Extinction rate of a population with one-way infection and drift

Each site of an infinite chain is empty (0) or holds a particle (1). Strings of adjacent sites change as follows:
1 → 0 at rate 1
10 → 11 at rate 0.5
01 → 10 at rate 0.25
Bound the gap α above the empty state: the supremum of the rates at which the mean particle number decays exponentially from every finite start.

Bounds are rounded outwards (lower ones down, upper ones up). Percentages come from the printed bounds.

Let [w] count the occurrences of a pattern w, with * for any site, and let a prime denote the expected rate of change. Empty sites can be eliminated, as in [10] = [1] − [11]. Then
[1]′ = −0.5[1] − 0.5[11]
[11]′ = 0.5[1] − 2.75[11] + 0.75[1*1] − 0.5[111]

Lower bounds. These equations need not close. It is enough to find a combination F, at least a multiple of the particle number, with F′ ≤ −γF in every finite configuration; then α ≥ γ.
- F = [1] has F′ = −0.5[1] − 0.5[11]. On the configurations 1, 11, 101, 111, 1001, 1011, 1101, 1111, −F′/F is 0.50, 0.75, 0.50, 0.83, 0.50, 0.67, 0.67, 0.88. In general −F′ − 0.5F = 0.5[11] ≥ 0, so α ≥ 0.5.
- F = 30[1] − 7[11] = 23[1] + 7[01] has F′ = −18.5[1] + 4.25[11] − 5.25[1*1] + 3.5[111]. On the configurations 1, 11, 101, 111, 1001, 1011, 1101, 1111, −F′/F is 0.62, 0.62, 0.70, 0.64, 0.62, 0.68, 0.68, 0.65. In general −F′ − 0.61F = 0.2[1] + 0.02[11] + 5.25[101] + 1.75[111] ≥ 0, so α ≥ 0.61.

Upper bounds. Ending the process once its particles span more than 3 sites only speeds the decay. The shapes 1, 11, 101, 111 then have the generator G = [[−1.5,0.5,0,0], [2,−2.75,0.25,0.5], [2,0.25,−3.5,0.5], [0,2,1,−3.75]]. The vector f = (23, 34, 25, 31) has −Gf = (17.5, 25.75, 17.5, 23.25) ≤ 0.761f, so α ≤ 0.761. Widths 2, 4, 6, 9, 12 with f optimized give 0.946, 0.684, 0.640, 0.63043, 0.629715 (the last in 4 s).

An F with F′ ≥ −γF likewise gives α ≤ γ. Linear programs over the patterns up to each length, verified in integers, give:
length | α ≥ | α ≤ | seconds
1 | 0.500 | 1.00 | 0.2
2 | 0.617 | 0.750 | 0.2
3 | 0.6280 | 0.674 | 0.2
4 | 0.62940 | 0.647 | 0.2
5 | 0.62961 | 0.6367 | 0.2
6 | 0.629640 | 0.6326 | 0.4
8 | 0.629650 | 0.63015 | 6

So 0.629650 ≤ α ≤ 0.629715, a width of 0.010% of the upper bound. Counts of single sites reach 79% of the upper bound.